Temple and Schur bounds for V₅ as a trigonal bipyramid without equatorial bonds

Sites 1, 2, 3 are V⁴⁺ (s = 1/2); sites 4, 5 are V³⁺ (s = 1). H = Σ J Sᵢ·Sⱼ over 6 bonds (model values, cm⁻¹):
J = 70 on 2–4
J = 60 on 1–4, 1–5, 2–5, 3–4, 3–5
Bound E(S), the lowest energy of total spin S, and find the ground state's spin.

Bounds are rounded outwards (lower ones down, upper ones up), and the squared elements w and the terms of Schur's sum are rounded up. Errors and differences come from the printed numbers.

With S(…) summing spins, H is H₀ = 60 S(1,2,3)·S(4,5) plus V = 10 S₂·S₄. If S(1,3), S(1,2,3) and S(4,5) have spins a, b and c, H₀ has Kambe's levels ε = −30 b(b+1) − 30 c(c+1) + 30 S(S+1). Also 10 S₂·S₄ ≥ −10×(1/2)×(1 + 1) = −10.

By Weyl, a sector's nth level is at least its nth ε − 10; ρ is this bound for n = 2. Its first Kambe state has ⟨H⟩ = η ≥ E, where each bond of V adds J × projection factors × the dot product of the groups it joins. V's squared elements w to other states follow from 6j symbols, and only nonzero ones are listed. Temple gives E ≥ η − Σw/(ρ − η) if η < ρ. The Schur complement gives E ≥ L if L < ρ and Σ w/(ε − 10 − L) ≤ η − L.

S = 1/2, 6 multiplets: (a, b, c) = (1, 3/2, 2) at ε = −270, (1, 3/2, 1) at −150, (0, 1/2, 1) at −60, (1, 1/2, 1) at −60, …
  η = −270 + 10×(1/3)×(1/2)×(−9/2) = −277.5, and ρ = −160.
  To (1, 3/2, 1) at −150: w = 10²×5/144 < 3.4723
  To (1, 1/2, 1) at −60: w = 10²×5/18 < 27.778
  Temple: E ≥ −277.5 − 31.2503/117.5 ≥ −277.766.
  Schur: L = −277.664 works, as 3.4723/117.664 + 27.778/207.664 ≤ 0.02952 + 0.13377 = 0.16329 ≤ 0.164.

S = 3/2, 7 multiplets: (a, b, c) = (1, 3/2, 2) at ε = −180, (0, 1/2, 2) at −90, (1, 1/2, 2) at −90, (1, 3/2, 1) at −60, …
  η = −180 + 10×(1/3)×(1/2)×(−3) = −185, and ρ = −100.
  To (1, 1/2, 2) at −90: w = 10²×1/4 = 25
  To (1, 3/2, 1) at −60: w = 10²×1/9 < 11.12
  To (1, 1/2, 1) at 30: w = 10²×5/36 < 13.89
  Temple: E ≥ −185 − 50.01/85 ≥ −185.589.
  Schur: L = −185.457 works, as 25/85.457 + 11.12/115.457 + 13.89/205.457 ≤ 0.2926 + 0.0964 + 0.0677 = 0.4567 ≤ 0.457.

Diagonalization certifies −277.653101 ≤ E(1/2) ≤ −277.653100. Errors from that upper end, relative to η − E ≈ −277.5 + 277.6531 = 0.1531, with Schur and Ritz keeping the lowest Kambe states exactly:
  Weyl: ≥ −280 (1533%)
  Temple: ≥ −277.766 (74%)
  1 state: ≥ −277.664 (7.1%), ≤ −277.5 (100%)
  2 states: ≥ −277.6602 (4.6%), ≤ −277.528 (82%)
  4 states: ≥ −277.653101 (<0.01%), ≤ −277.653094 (<0.01%)
Second-order perturbation theory, −277.5 − 3.4723/120 − 27.778/210 ≈ −277.6612, is too low by 5.3% of η − E.

For other spins Weyl gives E(5/2) ≥ −40 from (1, 3/2, 2), E(7/2) ≥ 170 from (1, 3/2, 2). So S = 1/2 is lowest, by between −185.457 + 277.6531 = 92.1961 and −185 + 277.653101 = 92.653101 cm⁻¹.